Anticommuting sets for the transverse-field Ising model on a graph of seven sites and nine bonds

Each site has a spin ½ with Pauli matrices X, Y, Z, and a string is a product of these. Enclose the lowest eigenvalue E₀ of
  (a) H = 2Z₁Z₂ + 2Z₁Z₃ + 2Z₂Z₄ + 3Z₂Z₅ + 3Z₃Z₅ + 2Z₃Z₆ + 2Z₄Z₇ + 3Z₅Z₇ + 2Z₆Z₇ − 2X₁ − 5X₂ − 5X₃ − 2X₄ − 2X₅ − 2X₆ − 5X₇
  (b) H = −3Z₁Z₂ − 3Z₁Z₃ − 3Z₂Z₄ − 3Z₂Z₅ − 3Z₃Z₅ − 3Z₃Z₆ − 3Z₄Z₇ − 3Z₅Z₇ − 3Z₆Z₇ − 2X₁ − 2X₂ − 2X₃ − 2X₄ − 2X₅ − 2X₆ − 2X₇

Bounds are rounded outwards (lower ones down, upper ones up). Percentages come from the rounded numbers as printed.

(a) Giving each term its own lowest eigenvalue, E₀ ≥ −44. These terms anticommute:
  Z₁Z₂ with X₁, X₂
  Z₁Z₃ with X₁, X₃
  Z₂Z₄ with X₂, X₄
  Z₂Z₅ with X₂, X₅
  Z₃Z₅ with X₃, X₅
  Z₃Z₆ with X₃, X₆
  Z₄Z₇ with X₄, X₇
  Z₅Z₇ with X₅, X₇
  Z₆Z₇ with X₆, X₇
A sum Σ aP of mutually anticommuting strings squares to Σ a², so it is at least −√(Σ a²). Splitting the terms into such groups,
  −2X₁ + 2Z₁Z₂ ≥ −√(4 + 4) = −2√2
  −5X₂ + 2Z₂Z₄ ≥ −√(25 + 4) = −√29
  −5X₃ + 3Z₃Z₅ ≥ −√(25 + 9) = −√34
  −2X₄ + 2Z₄Z₇ ≥ −√(4 + 4) = −2√2
  −2X₅ + 3Z₂Z₅ ≥ −√(4 + 9) = −√13
  −2X₆ + 2Z₃Z₆ ≥ −√(4 + 4) = −2√2
  −5X₇ + 3Z₅Z₇ ≥ −√(25 + 9) = −√34
  2Z₁Z₃ + 2Z₆Z₇ ≥ −4 (term by term)
and E₀ ≥ −4 − 6√2 − √13 − √29 − 2√34 ≥ −33.1380.

Putting a = ⟨P⟩ gives Σ⟨P⟩² ≤ 1 on any such set. These inequalities can be added with weights, even where the sets overlap. The weighted sets
  3 × {Z₁Z₂, X₂}
  3 × {Z₁Z₃, X₁}
  2 × {Z₂Z₄, X₂}
  1 × {Z₂Z₄, X₄}
  2 × {Z₂Z₅, X₂}
  3 × {Z₂Z₅, X₅}
  5 × {Z₃Z₅, X₃}
  2 × {Z₃Z₆, X₃}
  1 × {Z₃Z₆, X₆}
  2 × {Z₄Z₇, X₄}
  1 × {Z₄Z₇, X₇}
  5 × {Z₅Z₇, X₇}
  2 × {Z₆Z₇, X₆}
  1 × {Z₆Z₇, X₇}
add up to 3⟨Z₁Z₂⟩² + 3⟨Z₁Z₃⟩² + 3⟨Z₂Z₄⟩² + 5⟨Z₂Z₅⟩² + 5⟨Z₃Z₅⟩² + 3⟨Z₃Z₆⟩² + 3⟨Z₄Z₇⟩² + 5⟨Z₅Z₇⟩² + 3⟨Z₆Z₇⟩² + 3⟨X₁⟩² + 7⟨X₂⟩² + 7⟨X₃⟩² + 3⟨X₄⟩² + 3⟨X₅⟩² + 3⟨X₆⟩² + 7⟨X₇⟩² ≤ 33. By Cauchy–Schwarz, with each squared coupling divided by its coefficient in that sum,
  ⟨H⟩² ≤ 33·(4/3 + 4/3 + 4/3 + 9/5 + 9/5 + 4/3 + 4/3 + 9/5 + 4/3 + 4/3 + 25/7 + 25/7 + 4/3 + 4/3 + 4/3 + 25/7) = 34012/35,
so E₀ ≥ −31.1733.

For an upper bound, take these blocks side by side (unnormalized, with Z = 1 on ↑):
  |↑⟩ + 3|↓⟩ on site 1, with ⟨X₁⟩ = 3/5, ⟨Z₁⟩ = −4/5
  3|↑⟩ + |↓⟩ on site 2, with ⟨X₂⟩ = 3/5, ⟨Z₂⟩ = 4/5
  3|↑⟩ + |↓⟩ on site 3, with ⟨X₃⟩ = 3/5, ⟨Z₃⟩ = 4/5
  |↑⟩ + 3|↓⟩ on site 4, with ⟨X₄⟩ = 3/5, ⟨Z₄⟩ = −4/5
  |↑⟩ + 6|↓⟩ on site 5, with ⟨X₅⟩ = 12/37, ⟨Z₅⟩ = −35/37
  |↑⟩ + 3|↓⟩ on site 6, with ⟨X₆⟩ = 3/5, ⟨Z₆⟩ = −4/5
  3|↑⟩ + |↓⟩ on site 7, with ⟨X₇⟩ = 3/5, ⟨Z₇⟩ = 4/5
A term's mean is the product of its parts' means in the blocks. This gives ⟨H⟩ = 2·(−4/5)·(4/5) + 2·(−4/5)·(4/5) + 2·(4/5)·(−4/5) + 3·(4/5)·(−35/37) + 3·(4/5)·(−35/37) + 2·(4/5)·(−4/5) + 2·(−4/5)·(4/5) + 3·(−35/37)·(4/5) + 2·(−4/5)·(4/5) − 2·(3/5) − 5·(3/5) − 5·(3/5) − 2·(3/5) − 2·(12/37) − 2·(3/5) − 5·(3/5) ≤ −27.7394.

Hence −31.1733 ≤ E₀ ≤ −27.7394, a gap of 12% of the trial energy's depth below the spectrum's mean (at 0). Numerically (uncertified) E₀ ≈ −28.2879, so the lower bound has 84% of the slack. In the numerical ground state the sets have Σ⟨P⟩² ≈ 0.82, 0.79, 0.82, 0.79, 0.92, 0.65, 0.92, 0.82, 0.79, 0.79, 0.82, 0.92, 0.79, 0.82. Equality in the bound would need, among other things, ⟨X₅⟩ ≈ 0.71, ⟨X₂⟩ ≈ 0.76 and ⟨X₃⟩ ≈ 0.76, where that state has 0.45, 0.69 and 0.69.

(b) Term by term, E₀ ≥ −41. Grouping the terms,
  −2X₁ − 3Z₁Z₂ ≥ −√(4 + 9) = −√13
  −2X₂ − 3Z₂Z₄ ≥ −√(4 + 9) = −√13
  −2X₃ − 3Z₁Z₃ ≥ −√(4 + 9) = −√13
  −2X₄ − 3Z₄Z₇ ≥ −√(4 + 9) = −√13
  −2X₅ − 3Z₂Z₅ ≥ −√(4 + 9) = −√13
  −2X₆ − 3Z₃Z₆ ≥ −√(4 + 9) = −√13
  −2X₇ − 3Z₅Z₇ ≥ −√(4 + 9) = −√13
  −3Z₃Z₅ − 3Z₆Z₇ ≥ −6 (term by term)
and E₀ ≥ −6 − 7√13 ≥ −31.2389.

The weighted sets
  1 × {Z₁Z₂, X₁}
  2 × {Z₁Z₂, X₂}
  3 × {Z₁Z₃, X₁}
  2 × {Z₂Z₄, X₂}
  1 × {Z₂Z₄, X₄}
  3 × {Z₂Z₅, X₅}
  2 × {Z₃Z₅, X₃}
  1 × {Z₃Z₅, X₅}
  1 × {Z₃Z₆, X₃}
  2 × {Z₃Z₆, X₆}
  3 × {Z₄Z₇, X₄}
  3 × {Z₅Z₇, X₇}
  2 × {Z₆Z₇, X₆}
  1 × {Z₆Z₇, X₇}
add up to 3⟨Z₁Z₂⟩² + 3⟨Z₁Z₃⟩² + 3⟨Z₂Z₄⟩² + 3⟨Z₂Z₅⟩² + 3⟨Z₃Z₅⟩² + 3⟨Z₃Z₆⟩² + 3⟨Z₄Z₇⟩² + 3⟨Z₅Z₇⟩² + 3⟨Z₆Z₇⟩² + 4⟨X₁⟩² + 4⟨X₂⟩² + 3⟨X₃⟩² + 4⟨X₄⟩² + 4⟨X₅⟩² + 4⟨X₆⟩² + 4⟨X₇⟩² ≤ 27. By Cauchy–Schwarz,
  ⟨H⟩² ≤ 27·(9/3 + 9/3 + 9/3 + 9/3 + 9/3 + 9/3 + 9/3 + 9/3 + 9/3 + 4/4 + 4/4 + 4/3 + 4/4 + 4/4 + 4/4 + 4/4) = 927,
so E₀ ≥ −3√103 ≥ −30.4467.

For an upper bound, take these blocks side by side:
  7|↑↑↑⟩ + |↑↑↓⟩ + |↑↓↑⟩ + |↓↑↑⟩ on sites 1, 2 and 3, with ⟨X₁⟩ = ⟨X₂⟩ = ⟨X₃⟩ = 7/26, ⟨Z₂⟩ = ⟨Z₃⟩ = 25/26, ⟨Z₁Z₂⟩ = ⟨Z₁Z₃⟩ = 12/13
  5|↑⟩ + |↓⟩ on site 4, with ⟨X₄⟩ = 5/13, ⟨Z₄⟩ = 12/13
  7|↑↑↑⟩ + |↑↑↓⟩ + |↑↓↑⟩ + |↓↑↑⟩ on sites 5, 6 and 7, with ⟨X₅⟩ = ⟨X₆⟩ = ⟨X₇⟩ = 7/26, ⟨Z₅⟩ = ⟨Z₆⟩ = ⟨Z₇⟩ = 25/26, ⟨Z₅Z₇⟩ = ⟨Z₆Z₇⟩ = 12/13
This gives ⟨H⟩ = −3·(12/13) − 3·(12/13) − 3·(25/26)·(12/13) − 3·(25/26)·(25/26) − 3·(25/26)·(25/26) − 3·(25/26)·(25/26) − 3·(12/13)·(25/26) − 3·(12/13) − 3·(12/13) − 2·(7/26) − 2·(7/26) − 2·(7/26) − 2·(5/13) − 2·(7/26) − 2·(7/26) − 2·(7/26) ≤ −28.7233.

Hence −30.4467 ≤ E₀ ≤ −28.7233, a gap of 6.0% of the trial energy's depth below the spectrum's mean (at 0). Numerically E₀ ≈ −28.9062, so the lower bound has 89% of the slack. In the ground state the sets have Σ⟨P⟩² ≈ 0.95, 0.90, 0.95, 0.90, 0.95, 0.95, 0.95, 0.95, 0.90, 0.95, 0.95, 0.95, 0.95, 0.90. Equality in the bound would need, among other things, ⟨X₃⟩ ≈ 0.59, ⟨X₅⟩ ≈ 0.44 and ⟨X₂⟩ ≈ 0.44, where that state has 0.24, 0.23 and 0.24.